Order of two Bloch levels at X in a tetragonal lattice with space group P4

A particle in the infinite continuum has H = −∇² + V, with

V = 0.5 C₁ − 0.8 C₂ + 0.6 C₃ + 0.2 C₄
C₁ = cos x + cos y
C₂ = cos z
C₃ = cos x sin z + cos y sin z
C₄ = cos(2x + y) + cos(x − 2y)

The coordinates are the phases bᵢ·r of the cell's reciprocal basis, so ∇² = ∂x² + ∂y² + 1.5∂z², with energies in units of ħ²b₁²/2m. Reciprocal vectors G = (h, j, l) have integer entries, and |G|² = h² + j² + 1.5l².

At Bloch vector k = (1/2, 0, 0), sector A is even under (x, y, z) → (−x, −y, z). Sector B is odd under (−x, −y, z). Bound their lowest levels, E_A and E_B, and Δ = E_B − E_A.

Bounds are rounded outwards (lower ones down, upper ones up). Percentages, and bounds on Δ for this V, come from the printed numbers.

Term by term V ≥ −(0.5×2 + 0.8×1 + 0.6×2 + 0.2×2) = −3.4, and subdividing the cell proves V ≥ v = −2.85.

Sector A has symmetrized waves of kinetic energy 0.25, 1.25, 1.25, …, of which 25 are needed.

function | kinetic energy t | mean square
f₁ = cos(x/2) | 0.25 | 1/2
f₂ = cos(x/2 + y) | 1.25 | 1/2
f₃ = cos(x/2 − y) | 1.25 | 1/2
f₄ = cos(x/2) cos z | 1.75 | 1/4
f₅ = cos(x/2) sin z | 1.75 | 1/4
f₆ = cos(3x/2) | 2.25 | 1/2
f₇ = cos(x/2 + y) cos z | 2.75 | 1/4
f₈ = cos(x/2 + y) sin z | 2.75 | 1/4
f₉ = cos(x/2 − y) cos z | 2.75 | 1/4
f₁₀ = cos(x/2 − y) sin z | 2.75 | 1/4
f₁₁ = cos(3x/2 + y) | 3.25 | 1/2
f₁₂ = cos(3x/2) cos z | 3.75 | 1/4
f₁₃ = cos(3x/2) sin z | 3.75 | 1/4
f₁₄ = cos(x/2 − 2y) | 4.25 | 1/2
f₁₅ = cos(3x/2 + y) cos z | 4.75 | 1/4
f₁₆ = cos(x/2 − 2y) cos z | 5.75 | 1/4
f₁₇ = cos(3x/2 − 2y) | 6.25 | 1/2
f₁₈ = cos(x/2) cos 2z | 6.25 | 1/4
f₁₉ = cos(x/2) sin 2z | 6.25 | 1/4
f₂₀ = cos(5x/2 + y) | 7.25 | 1/2
f₂₁ = cos(x/2 + y) sin 2z | 7.25 | 1/4
f₂₂ = cos(x/2 − y) sin 2z | 7.25 | 1/4
f₂₃ = cos(3x/2 − 2y) cos z | 7.75 | 1/4
f₂₄ = cos(3x/2) sin 2z | 8.25 | 1/4
f₂₅ = cos(5x/2 + y) cos z | 8.75 | 1/4

C₁f₁ = (1/2) f₁ + (1/2) f₂ + (1/2) f₃ + (1/2) f₆
C₂f₁ = f₄
C₃f₁ = (1/2) f₅ + (1/2) f₈ + (1/2) f₁₀ + (1/2) f₁₃
C₄f₁ = (1/2) f₁₁ + (1/2) f₁₄ + (1/2) f₁₇ + (1/2) f₂₀
Vf₁ = 0.25 f₁ + 0.25 f₂ + 0.25 f₃ − 0.8 f₄ + 0.3 f₅ + 0.25 f₆ + 0.3 f₈ + 0.3 f₁₀ + 0.1 f₁₁ + 0.3 f₁₃ + 0.1 f₁₄ + 0.1 f₁₇ + 0.1 f₂₀
C₁f₄ = (1/2) f₄ + (1/2) f₇ + (1/2) f₉ + (1/2) f₁₂
C₂f₄ = (1/2) f₁ + (1/2) f₁₈
C₃f₄ = (1/4) f₁₉ + (1/4) f₂₁ + (1/4) f₂₂ + (1/4) f₂₄
C₄f₄ = (1/2) f₁₅ + (1/2) f₁₆ + (1/2) f₂₃ + (1/2) f₂₅
Vf₄ = −0.4 f₁ + 0.25 f₄ + 0.25 f₇ + 0.25 f₉ + 0.25 f₁₂ + 0.1 f₁₅ + 0.1 f₁₆ − 0.4 f₁₈ + 0.15 f₁₉ + 0.15 f₂₁ + 0.15 f₂₂ + 0.1 f₂₃ + 0.15 f₂₄ + 0.1 f₂₅

So f₁ has energy θ = 0.25 + 0.25 = 0.5, and squared couplings (after normalization) w₂ = 0.25² = 0.0625, w₃ = 0.25² = 0.0625, w₄ = 0.8²/2 = 0.32, w₅ = 0.3²/2 = 0.045, w₆ = 0.25² = 0.0625, w₈ = 0.3²/2 = 0.045, w₁₀ = 0.3²/2 = 0.045, w₁₁ = 0.1² = 0.01, w₁₃ = 0.3²/2 = 0.045, w₁₄ = 0.1² = 0.01, w₁₇ = 0.1² = 0.01 and w₂₀ = 0.1² = 0.01. Orthogonal to f₁ and f₄, H ≥ t + v ≥ 1.25 − 2.85 = −1.6. So E = −1.67 is a lower bound if the Schur complement of H − E on f₁ and f₄ is nonnegative. Each other function lowers that by at most the product of its couplings over t + v − E, which leaves 1/2 × [[a, b], [b, c]], with
a = 2.17 − 0.125/0.07 − 0.045/0.57 − 0.0625/1.07 − 0.09/1.57 − 0.01/2.07 − 0.045/2.57 − 0.01/3.07 − 0.01/5.07 − 0.01/6.07 ≥ 0.16
c = 1.835 − 0.0625/1.57 − 0.03125/2.57 − 0.005/3.57 − 0.005/4.57 − 0.09125/5.07 − 0.0225/6.07 − 0.005/6.57 − 0.01125/7.07 − 0.005/7.57 ≥ 1.755
b = −0.4
As a > 0 and ac ≥ b², E_A ≥ −1.67. From above, f₁ + u f₄ has energy (0.5 − 0.8 u + u²)/(1 + 0.5 u²), and u = 0.47 gives E_A ≤ 0.32.

Sector B starts at t = 0.25, 1.25, 1.25, …, of which 25 are needed.

function | t | mean square
g₁ = sin(x/2) | 0.25 | 1/2
g₂ = sin(x/2 + y) | 1.25 | 1/2
g₃ = sin(x/2 − y) | 1.25 | 1/2
g₄ = sin(x/2) sin z | 1.75 | 1/4
g₅ = sin(x/2) cos z | 1.75 | 1/4
g₆ = sin(3x/2) | 2.25 | 1/2
g₇ = sin(x/2 + y) sin z | 2.75 | 1/4
g₈ = sin(x/2 + y) cos z | 2.75 | 1/4
g₉ = sin(x/2 − y) sin z | 2.75 | 1/4
g₁₀ = sin(x/2 − y) cos z | 2.75 | 1/4
g₁₁ = sin(3x/2 + y) | 3.25 | 1/2
g₁₂ = sin(3x/2) sin z | 3.75 | 1/4
g₁₃ = sin(3x/2) cos z | 3.75 | 1/4
g₁₄ = sin(x/2 − 2y) | 4.25 | 1/2
g₁₅ = sin(3x/2 + y) cos z | 4.75 | 1/4
g₁₆ = sin(x/2 − 2y) cos z | 5.75 | 1/4
g₁₇ = sin(3x/2 − 2y) | 6.25 | 1/2
g₁₈ = sin(x/2) sin 2z | 6.25 | 1/4
g₁₉ = sin(x/2) cos 2z | 6.25 | 1/4
g₂₀ = sin(5x/2 + y) | 7.25 | 1/2
g₂₁ = sin(x/2 + y) sin 2z | 7.25 | 1/4
g₂₂ = sin(x/2 − y) sin 2z | 7.25 | 1/4
g₂₃ = sin(3x/2 − 2y) cos z | 7.75 | 1/4
g₂₄ = sin(3x/2) sin 2z | 8.25 | 1/4
g₂₅ = sin(5x/2 + y) cos z | 8.75 | 1/4

C₁g₁ = −(1/2) g₁ + (1/2) g₂ + (1/2) g₃ + (1/2) g₆
C₂g₁ = g₅
C₃g₁ = −(1/2) g₄ + (1/2) g₇ + (1/2) g₉ + (1/2) g₁₂
C₄g₁ = −(1/2) g₁₁ − (1/2) g₁₄ + (1/2) g₁₇ + (1/2) g₂₀
Vg₁ = −0.25 g₁ + 0.25 g₂ + 0.25 g₃ − 0.3 g₄ − 0.8 g₅ + 0.25 g₆ + 0.3 g₇ + 0.3 g₉ − 0.1 g₁₁ + 0.3 g₁₂ − 0.1 g₁₄ + 0.1 g₁₇ + 0.1 g₂₀
C₁g₅ = −(1/2) g₅ + (1/2) g₈ + (1/2) g₁₀ + (1/2) g₁₃
C₂g₅ = (1/2) g₁ + (1/2) g₁₉
C₃g₅ = −(1/4) g₁₈ + (1/4) g₂₁ + (1/4) g₂₂ + (1/4) g₂₄
C₄g₅ = −(1/2) g₁₅ − (1/2) g₁₆ + (1/2) g₂₃ + (1/2) g₂₅
Vg₅ = −0.4 g₁ − 0.25 g₅ + 0.25 g₈ + 0.25 g₁₀ + 0.25 g₁₃ − 0.1 g₁₅ − 0.1 g₁₆ − 0.15 g₁₈ − 0.4 g₁₉ + 0.15 g₂₁ + 0.15 g₂₂ + 0.1 g₂₃ + 0.15 g₂₄ + 0.1 g₂₅

Here θ = 0.25 − 0.25 = 0, and w₂ = 0.25² = 0.0625, w₃ = 0.25² = 0.0625, w₄ = 0.3²/2 = 0.045, w₅ = 0.8²/2 = 0.32, w₆ = 0.25² = 0.0625, w₇ = 0.3²/2 = 0.045, w₉ = 0.3²/2 = 0.045, w₁₁ = 0.1² = 0.01, w₁₂ = 0.3²/2 = 0.045, w₁₄ = 0.1² = 0.01, w₁₇ = 0.1² = 0.01 and w₂₀ = 0.1² = 0.01. Keeping g₁ and g₅, with E = −1.7 below 1.25 − 2.85:
a = 1.7 − 0.125/0.1 − 0.045/0.6 − 0.0625/1.1 − 0.09/1.6 − 0.01/2.1 − 0.045/2.6 − 0.01/3.1 − 0.01/5.1 − 0.01/6.1 ≥ 0.233
c = 1.6 − 0.0625/1.6 − 0.03125/2.6 − 0.005/3.6 − 0.005/4.6 − 0.09125/5.1 − 0.0225/6.1 − 0.005/6.6 − 0.01125/7.1 − 0.005/7.6 ≥ 1.521
b = −0.4
As a > 0 and ac ≥ b², E_B ≥ −1.7. From above, g₁ + u g₅ has energy (−0.8 u + 0.75 u²)/(1 + 0.5 u²), and u = 0.47 gives E_B ≤ −0.18.

So far −2.02 ≤ Δ ≤ 1.49, which leaves the order open. Now let P project on a sector's n functions of least kinetic energy, listed above or not. Ritz's upper bound ignores the rest. Schur's lower bound keeps the couplings to them, but lowers V to −2.85 among them. Aronszajn's lowers W = V + 2.85 ≥ 0 to WP(PWP)⁻¹PW, and also bounds the second level, which Temple's inequality needs.

sector | n | Ritz (upper) | Schur | Aronszajn | Temple | (upper − best lower)/splitting | time
A | 1 | 0.50 | −1.69 | −1.63 | no bound | 336% | 4 ms
A | 3 | 0.40 | −1.33 | −1.21 | no bound | 254% | 5 ms
A | 10 | 0.17 | 0.02 | 0.05 | −0.70 | 19% | 6 ms
A | 24 | 0.139 | 0.124 | 0.125 | 0.048 | 2.2% | 8 ms
A | 53 | 0.13053 | 0.13011 | 0.13012 | 0.12503 | 0.065% | 15 ms
A | 122 | 0.1302157 | 0.1302121 | 0.1302122 | 0.1301229 | 0.00055% | 43 ms
B | 1 | 0.00 | −1.73 | −1.64 | no bound | 259% | 4 ms
B | 3 | −0.11 | −1.45 | −1.29 | no bound | 186% | 4 ms
B | 10 | −0.43 | −0.61 | −0.57 | −0.79 | 22% | 5 ms
B | 24 | −0.488 | −0.511 | −0.509 | −0.572 | 3.3% | 7 ms
B | 53 | −0.50276 | −0.50371 | −0.50366 | −0.50963 | 0.14% | 15 ms
B | 122 | −0.503509 | −0.503520 | −0.503520 | −0.503648 | 0.0017% | 42 ms

Hence −0.6337357 ≤ Δ ≤ −0.6337212, and B is lower. Among all the levels at this k (uncertified), E_A is band 2 and E_B is band 1.

First-order perturbation theory gives Δ = −0.5. Second order gives 0.5 − 0.125/1 − 0.365/1.5 − 0.0625/2 − 0.09/2.5 − 0.01/3 − 0.045/3.5 − 0.01/4 − 0.01/6 − 0.01/7 ≈ 0.043 for A, which is provably too low, by about 14% of |Δ|. For B it gives 0 − 0.125/1 − 0.365/1.5 − 0.0625/2 − 0.09/2.5 − 0.01/3 − 0.045/3.5 − 0.01/4 − 0.01/6 − 0.01/7 ≈ −0.457, which is provably too high, by about 7.3% of |Δ|.

By Hellmann–Feynman, ⟨C⟩ is a level's slope in that term's amplitude. The means in the converged states are uncertified, and the last column is proved.

term | mean in f₁ | in state A | in g₁ | in state B | Δ without the term
C₁ | 1/2 | −0.005 | −1/2 | −1.19 | [−0.00922, −0.00921]
C₂ | 0 | 0.43 | 0 | 0.39 | [−0.655, −0.654]
C₃ | 0 | −0.12 | 0 | −0.47 | [−0.527, −0.526]
C₄ | 0 | −0.01 | 0 | −0.25 | [−0.587, −0.586]